The head of the 2 ← 0 band of ²³Na²⁰⁹Bi

For the ³Σ⁻ state of ²³Na²⁰⁹Bi, with electron spin ignored, let ρ = r/(3.025 Å) > 0 be the scaled bond length and z = 1 − 1/ρ. At rotational quantum number J, in cm⁻¹,

H_J = 0.08895(−d²/dρ² + J(J + 1)/ρ²) + V, V = 96900z² − 88000z³ − 110000z⁴ + 33000z⁵ + 3500000z⁶.

The constant B = 0.08895 belongs to the reduced mass 20.711 u. V was fitted to CCSD(T)/def2-TZVPP energies from 2.65 to 3.48 Å (rms error 0.7 cm⁻¹ about its unrounded minimum) and made to keep a single well outside that range; the rounded numbers define H_J.

Its eigenvalues are E(v, J), v = 0, 1, …. The R branch has lines R(J) = E(2, J + 1) − E(0, J). Find a J at which they stop rising and turn back, and prove it. All claims are about this model, not about experiment.

Bounds, including derived ones, are rounded outwards (lower ones down, upper ones up). Widths come from the rounded bounds, not all of which are printed.

An uncertified grid solution has rotational constants B₀ = 0.0887057 and B₂ = 0.0877269. With m = J + 1 the lines are then near 366.71 + 0.1764326m − 0.0009788m², highest at J ≈ 89.1. The centrifugal term −4Dm³, with D = 0.08895²/96900 = 8.17×10⁻⁸, moves this to 85.4, and the grid's own lines peak at J = 85. A proof needs opposite signs for

R(85) − R(84) = E(2, 86) − E(2, 85) − E(0, 85) + E(0, 84),
R(86) − R(85) = E(2, 87) − E(2, 86) − E(0, 86) + E(0, 85).

Upper bounds alone decide neither. Sharp lower bounds up to v = 2 need a rough one on v = 3. Sturm's theorem gives V ≥ 81000(z − 0.0005)² − 1 on z < 1. This Kratzer potential has the exact levels 81000·0.9995²·(1 − g/n²) − 1, with g = 81000/0.08895 = 910623.946 and n = v + ½ + √(g + (J + ½)²). Hence E(3, 84) ≥ 1212 (n = 961.500102), E(3, 85) ≥ 1226.7 (n = 961.588825), E(3, 86) ≥ 1241.6 (n = 961.678583) and E(3, 87) ≥ 1256.6 (n = 961.769376).

At J = 86, the 3 functions ρ^(1032.2 + k) exp(−1020ρ), k = 0, 1, 2, have Ritz values θ = 751.765, 932.239, 1111.216, rounded up. The residuals (H − θᵢ)φᵢ of the Ritz vectors have the Gram matrix

G ≈ [5.174, −0.4701, −0.3244; −0.4701, 21.44, −2.923; −0.3244, −2.923, 51.44].

The distances to 1241.6 are d = 489.8, 309.4, 130.4. Lehmann's lower bounds are the eigenvalues of the matrix form of Temple's formula,

θᵢδᵢⱼ − Gᵢⱼ/√(dᵢdⱼ) ≈ [751.754, 0.001, 0.001; 0.001, 932.169, 0.015; 0.001, 0.015, 1110.821],

namely E(0, 86) ≥ 751.753, E(1, 86) ≥ 932.169 and E(2, 86) ≥ 1110.821.

The table's first two rows take their upper bounds from ρ^1032.2 to ρ^1034.2, times exp(−1020ρ), and each later row adds one power at either end. Widths of enclosures are relative to 2B = 0.1779, the spacing of lines near the band's origin. Bounds that are not printed are kept to 7 decimals. Lehmann's times leave out optimizing the Kratzer potential and the exponents.

lower bounds | width of E(0, 86) | width of E(2, 86) | R(85) − R(84) | R(86) − R(85) | time
Kratzer | 5400% | 20000% | [−46, 46] | [−46, 46] | 200 ms
Lehmann, 3 functions | 6.7% | 222% | [−0.42, 0.42] | [−0.41, 0.42] | 30 ms
Lehmann, 5 functions | 0.0018% | 220% | [−0.39, 0.40] | [−0.40, 0.39] | 20 ms
Lehmann, 7 functions | 0.00011% | 0.14% | [0.00075, 0.00125] | [−0.00140, −0.00091] | 20 ms
Lehmann, 9 functions | 5.6×10⁻⁵% | 0.0048% | [0.000991, 0.001009] | [−0.001166, −0.001147] | 40 ms
Lehmann, 11 functions | 5.6×10⁻⁵% | 0.00011% | [0.0010002, 0.0010007] | [−0.0011563, −0.0011558] | 50 ms

Both signs are first decided with 7 functions. The last row gives

J | E(0, J) | E(2, J + 1) | R(J)
84 | [721.8264046, 721.8264047] | [1096.2383357, 1096.2383358] | [374.4119310, 374.4119312]
85 | [736.7056132, 736.7056133] | [1111.1185447, 1111.1185449] | [374.4129314, 374.4129317]
86 | [751.7550665, 751.7550666] | [1126.1668420, 1126.1668421] | [374.4117754, 374.4117756]

So the R branch of ²³Na²⁰⁹Bi turns back at J = 85, about 7.70 cm⁻¹ above the band's origin. The rigid estimate 89.1 is 4 lines too late, and the corrected one, 85.4, names the right line.

Gaps and ratios use the printed bounds unless stated. Intermediate decimals and uncertified values are each rounded from full precision.